Bounds on the magnetization curve of the spin-1 Heisenberg antiferromagnet on the diamond-decorated face-centred cubic lattice, J = (1/4, 1)

Spins 1 sit on the infinite face-centred cubic lattice with every bond replaced by a bonded pair of sites, each joined to both its ends. Its 3D cell has 13 sites (A, B1 to B12), and B1(0,−1,0) is B1 shifted by (0,−1,0) cells. Each cell's 30 bonds form two symmetry classes:
class 1, J₁ = 1/4: A–B1, A–B1(0,−1,0), A–B2, A–B2(0,1,1), A–B3, A–B3(1,0,1), A–B4, A–B4(1,−1,0), A–B5, A–B5(0,0,−1), A–B6, A–B6(1,−1,0), A–B7, A–B7(−1,0,0), A–B8, A–B8(0,1,1), A–B9, A–B9(−1,0,0), A–B10, A–B10(0,0,−1), A–B11, A–B11(1,0,1), A–B12, A–B12(0,−1,0) (making a connected net)
class 2, J₂ = 1: B1–B12, B2–B8, B3–B11, B4–B6, B5–B10, B7–B9 (making dimers)
H = Σ J Sᵢ·Sⱼ − h Σ Sᶻᵢ counts each bond once, with ħ = 1. Bound the ground-state energy per site e at every h ≥ 0, and the field h* at which all spins become polarized.

Decimal bounds and ranges are rounded outwards (lower ends down, upper ends up), the cone's coefficient of sin²θ up and its highest h down. Nonzero gaps and the trial energy's size come from the rounded bounds.

Let c₁, c₂ be the mean of ⟨S·S⟩ over each class, and m that of ⟨Sᶻ⟩, which by site letter is m = (1/13)m(A) + (12/13)m(B). Then e = (6/13)c₁ + (6/13)c₂ − hm. A piece with total spin T has Tᶻ ≤ T, so any rising line under its levels, plotted against T, is an operator inequality in Tᶻ. Averaged over the piece's symmetry copies, it holds for these means in any state. S₁, S₂, … are a piece's spins as listed, and a sum of spins shares its letter with its quantum number.

The bond A–B1 has levels −2, −1, 1 at T = 0, 1, 2, so c₁ ≥ max[−2, m(A) + m(B) − 2, 2m(A) + 2m(B) − 3].
The bond B1–B12 likewise gives c₂ ≥ max[−2, 2m(B) − 2, 4m(B) − 3].
(a) On the triangle {A, B1, B12}, T = S₁+S₂+S₃ gives S₁·S₂ + S₁·S₃ + S₂·S₃ = (1/2)T(T+1) − 3. Its lowest level for each T is −3, −2, 0, 3 at T = 0, 1, 2, 3, and Tᶻ averages to m(A) + 2m(B). So
  2c₁ + c₂ ≥ max[−3, m(A) + 2m(B) − 3, 2m(A) + 4m(B) − 4, 3m(A) + 6m(B) − 6].
(b) On the braced square {A, A(1,0,0), B7, B9}, K = S₁+S₂, L = S₃+S₄ and T = K+L give K·L + 3S₃·S₄ = (1/2)T(T+1) + L(L+1) − (1/2)K(K+1) − 6. Its lowest level for each T is −6, −6, −6, −1, 7 at T = 0, 1, 2, 3, 4, and Tᶻ averages to 2m(A) + 2m(B). So
  4c₁ + 3c₂ ≥ max[−6, 10m(A) + 10m(B) − 16, 16m(A) + 16m(B) − 25].

Minimizing e under these, with c₁ ≤ 1, c₂ ≤ 1, |m(A)| ≤ 1 and |m(B)| ≤ 1, gives a broken line:
h | optimal c₁, c₂ | optimal m(A), m(B) | e ≥
0 to 1/3 | 0, −2 | 1, 0 | −12/13 − (1/13)h
1/3 to 3/4 | −3/4, −1 | −1/2, 1/2 | −21/26 − (11/26)h
3/4 to 3/2 | −9/8, −1/2 | −1, 5/8 | −3/4 − (1/2)h
3/2 to 6 | −3/2, 1 | −1, 1 | −3/13 − (11/13)h
6 to 9 | −1/2, 1 | 0, 1 | 3/13 − (12/13)h
above 9 | 1, 1 | 1, 1 | 12/13 − h
As e is concave in h, and its slope is at least −1, only the corners need proof, each by a positive combination of the inequalities. For example:
  h = 0: e = (3/26)c₂ + (3/26)(4c₁ + 3c₂) ≥ −3/13 − 9/13 = −12/13
  h = 3/2: e = (3/26)m(A) + (3/13)(c₂ − 4m(B)) + (3/13)(2c₁ + c₂ − m(A) − 2m(B)) ≥ −3/26 − 9/13 − 9/13 = −3/2
  h = 9: e = 6(−m(B)) + (3/13)(c₂ − 4m(B)) + (3/13)(2c₁ + c₂ − 3m(A) − 6m(B)) ≥ −6 − 9/13 − 18/13 = −105/13

Trial states give upper bounds. In the cone state the spins have azimuth 0° at A, 255° at B1, 255° at B2, 255° at B3, 105° at B4, 270° at B5, 255° at B6, 240° at B7, 105° at B8, 90° at B9, 120° at B10, 105° at B11, 105° at B12, advancing by 345°, 345° and 15° per cell along the axes, and one polar angle θ. So e ≤ −0.5181 sin²θ + (12/13) cos²θ − h cos θ, which is least at cos θ ≈ 0.3469 h, up to 1.
State 1 has each class-2 bond at its lowest level with T = Tᶻ = 0, and the other spins up: c₁ = 0, c₂ = −2 and m = 1/13, so e ≤ −12/13 − (1/13)h.
State 2 has each class-2 bond at its lowest level with T = Tᶻ = 1, and the other spins down: c₁ = −1/2, c₂ = −1 and m = 5/13, so e ≤ −9/13 − (5/13)h.
State 3 has A down and the rest up: c₁ = −1, c₂ = 1 and m = 11/13, so e ≤ −(11/13)h.
State 4 has all spins up: c₁ = 1, c₂ = 1 and m = 1, so e ≤ 12/13 − h.

The pieces are added one at a time below. Gaps are relative to 0.923, the size of the trial energy at h = 0. The last column is what the inequalities allow once e is at most the trial energy, before that is rounded.
h | e ≥ from bonds | with (a) | with (b) | e ≤ | gap | m over its saturated value
0 | −1.847 | −1.154 | −0.924 | −0.923 (state 1) | 0% (both are −12/13) | ≤ 0.08
2 | −2.231 | −1.924 | −1.924 | −1.692 (state 3) | 25% | 0.45 to 0.91
4 | −3.847 | −3.616 | −3.616 | −3.384 (state 3) | 25% | 0.75 to 0.94
6 | −5.539 | −5.308 | −5.308 | −5.076 (state 4) | 25% | 0.79 to 1.00
8 | −7.385 | −7.154 | −7.154 | −7.076 (state 4) | 8.5% | 0.88 to 1.00

For 0 < h < 1/3 the lower bound meets state 1, which proves a magnetization plateau at m = 1/13, or 1/13 of saturation. Above h = 9 the lower bound equals the polarized state's energy, so h* ≤ 9. The cone is lower than that state up to h = 2.882. Small tilts εu, with u = 9, −1, −1, −1, −1, −1, −1, −1, −1, −1, −1, −1, −1 on A, B1, B2, B3, B4, B5, B6, B7, B8, B9, B10, B11, B12, do better. As Σ(uᵢ − uⱼ)² is 2400 and 0 by class, they change a cell's energy by ε²/2 times hΣSᵢuᵢ² − ΣJSᵢSⱼ(uᵢ − uⱼ)² = 93h − 600, which is negative for h < 200/31. So 6.451 ≤ h* ≤ 9.000.